Klein–Gordon levels of a spinless particle in a Woods–Saxon well, from both sides

In the continuum in three dimensions (ħ = c = 1, unit mass), (E − V)²ψ = (1 − ∇²)ψ with V = −2/(1 + e^(r − 3)). Bound the lowest positive E for ℓ = 2 and ℓ = 3. Errors are relative to the binding energy 1 − E.

Bounds are rounded outwards (lower ones down, upper ones up). Errors come from the printed numbers.

In each sector, and for any φ(r), completing a square gives 1 − ∇² ≥ M = 1 + φ′ + (2ℓ + 2)φ/r − φ². A solution needs (E − V)² ≥ M somewhere, and V ≤ 0, so E ≥ inf L with L = V + √M. From above, a trial energy E < 1 is at or above the level once ⟨(E − V)²⟩ ≥ 1 + ⟨p²⟩ in some state, so any reduced radial function u gives E ≤ ⟨V⟩ + √(1 + ⟨p²⟩ − ⟨V²⟩ + ⟨V⟩²). From a simple start, and with coefficients from convex optimization, each step adds the term that does best and can be rounded and proved in interval arithmetic, with near ties going to the shorter formula. A few of the others, picked by rank, are compared with it, using unrounded and uncertified optima. The tables give L at a few radii, the lower bound's error, and the time to round and prove it. Errors are measured from the middle of a validated node count's interval.

Take ℓ = 2.
1. With φ = 0.96, M = 5.76/r + 0.0784 and L ≥ 0.257, tightest at r ≈ 2.1.
2. Adding r e^(−0.2r) removes 75% of the error. That gain would be 98% as large with r/(25 + r²) and 18% with r/(1 + r). The constant drops out. With φ = 0.806r e^(−0.2r), M = 1 + 5.642e^(−0.2r) − 0.1612r e^(−0.2r) − 0.649636r²e^(−0.4r) and L ≥ 0.38, tightest at r ≈ 2.1 and 7.1.
3. Adding r/(2 + r) removes 36% of the error. That gain would be 57% as large with r/√(4 + r²) and under 1% with r e^(−r). With φ = 1.17r e^(−0.2r) − 0.88r/(2 + r), M = 1 + 8.19e^(−0.2r) − 0.234r e^(−0.2r) − 6.16/(2 + r) − 1.3689r²e^(−0.4r) + 2.0592r²e^(−0.2r)/(2 + r) + 0.88r/(2 + r)² − 0.7744r²/(2 + r)² and L ≥ 0.395, tightest at r ≈ 2.3 and 6.2.
A node count gives 0.421121 < E < 0.421122.
step | L(1) | L(1.7) | L(2.4) | L(3.2) | L(4) | error | time
1 | 0.655 | 0.290 | 0.283 | 0.470 | 0.694 | 28% | 30 ms
2 | 0.486 | 0.395 | 0.388 | 0.461 | 0.533 | 7.1% | 60 ms
3 | 0.500 | 0.420 | 0.396 | 0.438 | 0.478 | 4.5% | 0.1 s
u = r³ e^(−1.3r) has ⟨p²⟩ = 1.69, ⟨V⟩ ≈ −1.1417 and ⟨V²⟩ ≈ 1.4774, so the root is about 1.5862 and E ≤ 0.445 (4.1%). u = r³ e^(−1.83√(r² + 6.25)) has ⟨p²⟩ ≈ 1.6708924, ⟨V⟩ ≈ −1.1732831 and ⟨V²⟩ ≈ 1.5032257, so the root is about 1.5950736 and E ≤ 0.42180 (0.12%). The Schrödinger level, near 0.6231 with its rest mass, is too high by about 35%.

Take ℓ = 3.
1. With φ = 0.88, M = 7.04/r + 0.2256 and L ≥ 0.469, tightest at r ≈ 2.1 and ∞.
2. Adding r e^(−0.2r) removes 75% of the error. That gain would be 93% as large with r/(25 + r²). The constant drops out. With φ = 0.82r e^(−0.2r), M = 1 + 7.38e^(−0.2r) − 0.164r e^(−0.2r) − 0.6724r²e^(−0.4r) and L ≥ 0.661, tightest at r ≈ 2.1.
3. Adding r e^(−0.1r) removes 52% of the error. That gain would be 96% as large with r/(100 + r²). With φ = 1.2r e^(−0.2r) − 0.21r e^(−0.1r), M = 1 − 1.89e^(−0.1r) + 0.021r e^(−0.1r) + 10.8e^(−0.2r) − 0.24r e^(−0.2r) − 0.0441r²e^(−0.2r) + 0.504r²e^(−0.3r) − 1.44r²e^(−0.4r) and L ≥ 0.694, tightest at r ≈ 2.6.
A node count gives 0.724625 < E < 0.724626.
step | L(1) | L(2) | L(2.7) | L(3.6) | L(5) | error | time
1 | 0.934 | 0.473 | 0.534 | 0.768 | 1.040 | 93% | 30 ms
2 | 0.780 | 0.664 | 0.689 | 0.788 | 0.829 | 23% | 50 ms
3 | 0.945 | 0.730 | 0.695 | 0.737 | 0.753 | 11% | 90 ms
u = r⁴ e^(−1.4r) has ⟨p²⟩ = 1.96, ⟨V⟩ ≈ −0.9282 and ⟨V²⟩ ≈ 1.0422, so the root is about 1.6671 and E ≤ 0.739 (5.2%). u = r^(11/2) e^(−1.99r) has ⟨p²⟩ = 2336459/1100000 ≈ 2.124054, ⟨V⟩ ≈ −1.002372 and ⟨V²⟩ ≈ 1.143223, so the root is about 1.727883 and E ≤ 0.72552 (0.32%).

Without the node counts, the best bounds above put the step from one of these levels to the next between 0.272 and 0.331.